Delsarte–Yudin and Cohn–Woo three-point bounds for 31 particles on the sphere S⁵ with the long-range repulsion −√r

N = 31 classical particles lie on the unit sphere in ℝ⁶, and r is the chord between two. The energy E sums −√r over all 465 pairs, and E₀ is its minimum.

Bounds are rounded outwards (lower ones down, upper ones up). The percentages that pairs and triples leave or close come from the printed bounds.

With t = x·y = 1 − r²/2, a pair has f(t) = −(2 − 2t)^(1/4). The zonal polynomials of S⁵ are P₁ = t, P₂ = (6t² − 1)/5, P₃ = (8t³ − 3t)/5, P₄ = (80t⁴ − 48t² + 3)/35, P₅ = (24t⁵ − 20t³ + 3t)/7, … By the addition theorem, each structure factor S_k = 1 + (2/31) Σ_pairs P_k(t) is a sum of squares. For h = Σ c_k P_k,
E = 480.5 c₀ − 15.5 h(1) + Σ_pairs (f − h) + 15.5 Σ_(k≥1) c_k S_k,
so E₀ ≥ 480.5 c₀ − 15.5 h(1) if h ≤ f and c₁, c₂, … ≥ 0.

Where should h touch f? The uniform moments are ⟨t^j⟩ = 0, 1/6, 0, 1/16, 0, … If S₁ to S_m vanished, a particle's 30 partners would have Σ t^j = 31⟨t^j⟩ − 1 = −1, 25/6, −1, 15/16, −1, … up to j = m. Rule m, the Gauss or Radau quadrature for these sums, puts w partners at each root t of a polynomial. As f's derivatives are nonnegative, its Hermite interpolant there is an h ≤ f. Each has c_k ≥ 0, and proves E₀ ≥ 15.5 Σ w f. The last column is the rule's own 1 + Σ w P_(m+1)(t), which no real configuration can make negative. All entries are calculated from the unrounded t and w.
m | polynomial | t (w) | f(t) | lower bound | S_(m+1)
1 | 30t + 1 | −1/30 (30) | −1.199 | −557.54 | −5.0
2 | (t + 1)(174t − 19) | −1 (3.85), 0.109 (26.15) | −1.414, −1.155 | −552.70 | −4.5
3 | 144t² + 30t − 19 | −0.482 (12.19), 0.274 (17.81) | −1.312, −1.098 | −550.974 | −0.41
4 | (t + 1)(152t² + 22t − 19) | −1 (0.37), −0.433 (12.71), 0.289 (16.91) | −1.414, −1.301, −1.092 | −550.9089 | 1.6
At m = 5, 32t³ + 120t² + 18t − 15 has a root outside (−1, 1). Rule 4 has S₆ = 2.7, S₇ = −0.17, S₈ = 0.70, S₉ = 0.99, S₁₀ = 1.5. Imposing S_k ≥ 0 up to k = 18 gives −550.9077.

For an explicit h of degree 4, round the nodes to −1, −0.4, −0.4, 0.3, 0.3 (doubled where h is tangent). Calculated unrounded and shown to 6 decimals, f's divided differences are
order 0: −1.414214, −1.293569, −1.293569, −1.087757, −1.087757
order 1: 0.201075, 0.230994, 0.294016, 0.388485
order 2: 0.049866, 0.090031, 0.134955
order 3: 0.030896, 0.064177
order 4: 0.0256
h = −1.414214 + 0.201075(t + 1) + 0.049866(t + 1)(t + 0.4) + 0.030896(t + 1)(t + 0.4)² + 0.0256(t + 1)(t + 0.4)²(t − 0.3)
= −1.189478 + 0.297271t + 0.116232t² + 0.069297t³ + 0.0256t⁴
= −1.168506 + 0.323257 P₁ + 0.10966 P₂ + 0.04331 P₃ + 0.0112 P₄.
Here f − h = (t + 1)(t + 0.4)²(t − 0.3)² f⁽⁵⁾(ξ)/120 ≥ 0, h(1) = −0.68108 and E₀ ≥ −550.911.

Could real particles follow rule 4? Call its shells A, B, C. The polynomials ℓ_a = Σ ℓ_ak P_k that are 1 on shell a and 0 on the others are 0.0571 + 0.1982 P₁ + 1.1411 P₂, 0.2979 − 1.7393 P₁ − 2.0372 P₂, 0.6451 + 1.5411 P₁ + 0.896 P₂. Sums of their products would be uniform averages, so a pair in shell c, at t, would carry 31 Σ ℓ_ak ℓ_bk P_k(t)/n_k − ℓ_a(1)δ_bc − ℓ_b(1)δ_ac triangles with the other sides a and b, where n_k = 1, 6, 20 counts harmonics. The table uses the unrounded t and ℓ, and takes each triangle on one of its sides.
ab on c | Gram determinant | count
AA on A | −4 | −0.876
AB on A | −2.054 | 2.183
AC on A | −0.506 | −1.934
BB on A | −0.751 | −6.447
BC on A | −0.021 | 16.976
CC on A | −0.333 | 1.873
BB on B | 0.274 | 3.098
BC on B | 0.65 | 8.803
CC on B | 0.574 | 7.614
CC on C | 0.798 | 10.151
The count is negative for AA on A, AC on A and BB on A. The count is positive, although a negative determinant forbids the triangle, for AB on A, BC on A and CC on A.

For three distinct particles x, y, z let u = x·y, v = x·z, p = y·z − uv and q = (1 − u²)(1 − v²). The zonal polynomials of the azimuths about x become Q₀ = 1, Q₁ = p, Q₂ = (5p² − q)/4, Q₃ = (7p³ − 3pq)/4, Q₄ = (21p⁴ − 14p²q + q²)/8, Q₅ = (33p⁵ − 30p³q + 5pq²)/8, … Averaged over triples, M_k[i, j] = 29⟨u^i v^j Q_k⟩ + ⟨u^(i+j) (1 − u²)^k⟩ is positive semidefinite, by the same addition theorem, and the Gram determinant requires q ≥ p². A semidefinite program adds this up to total degree D, and interval arithmetic verifies its bound.
D | moments | nearest shells t (w) with w > 0.06, uncertified | lower bound | seconds
8 | 40 | −0.8 (1.1), −0.41 (12.1), 0.26 (5.2), 0.31 (11.5) | −550.8979 | 0.1
10 | 66 | −0.77 (1.2), −0.42 (11.2), −0.09 (1.3), 0.29 (16.1), 0.49 (0.2) | −550.8888 | 0.2
12 | 101 | …, −0.68 (1), −0.53 (5.5), −0.3 (6.9), 0.16 (1.9), 0.31 (14.6) | −550.8859 | 1.4
14 | 146 | …, −0.6 (3.9), −0.37 (8.4), −0.13 (1.1), 0.21 (5), 0.32 (11.4) | −550.8840 | 4.4
16 | 203 | …, −0.41 (5.7), −0.28 (3.9), 0.17 (2.7), 0.3 (13), 0.39 (0.9) | −550.8836 | 15

The best of 1000 numerical descents has, numerically, 5 kinds of site (10 + 10 + 5 + 5 + 1), with t from −0.673 to 0.447. Its verified energy gives −550.8836 ≤ E₀ ≤ −550.8442. Random positions average −542.301, so the correlation energy (the amount that the upper bound saves) is 8.543. Pairs alone leave 0.74% of the correlation energy. Triples close 15.4% of that at D = 8, 29.8% at D = 10, 34.3% at D = 12, 37.3% at D = 14 and 38.0% at D = 16, leaving 0.46%.

At D = 10 the gain over pairs (uncertified) falls to 94% without M₀, 13% without M₁, 33% without M₂ and 24% without M₃. It stays above 95% without any one of q ≥ p², M₄ and M₅. At D = 16, S₁ to S₈ are 0, 0.00010, 0, 0.022, 1.9, 2.0, 0.45, 0.59 in the relaxed optimum (where 0 means under 10⁻⁴) and 2.0×10⁻⁹, 0.00018, 0.0042, 0.068, 2.1, 1.5, 0.54, 0.84 in the trial. On the trial, the certificate's slack comes from penalized triangles (34%), M₃ (28%), M₂ (19%), M₄ (8%), M₀ (6%) and smaller terms (5%). No pair's slack can exceed the gap, so interval bounds on it show that a ground state has every r ≥ 0.21.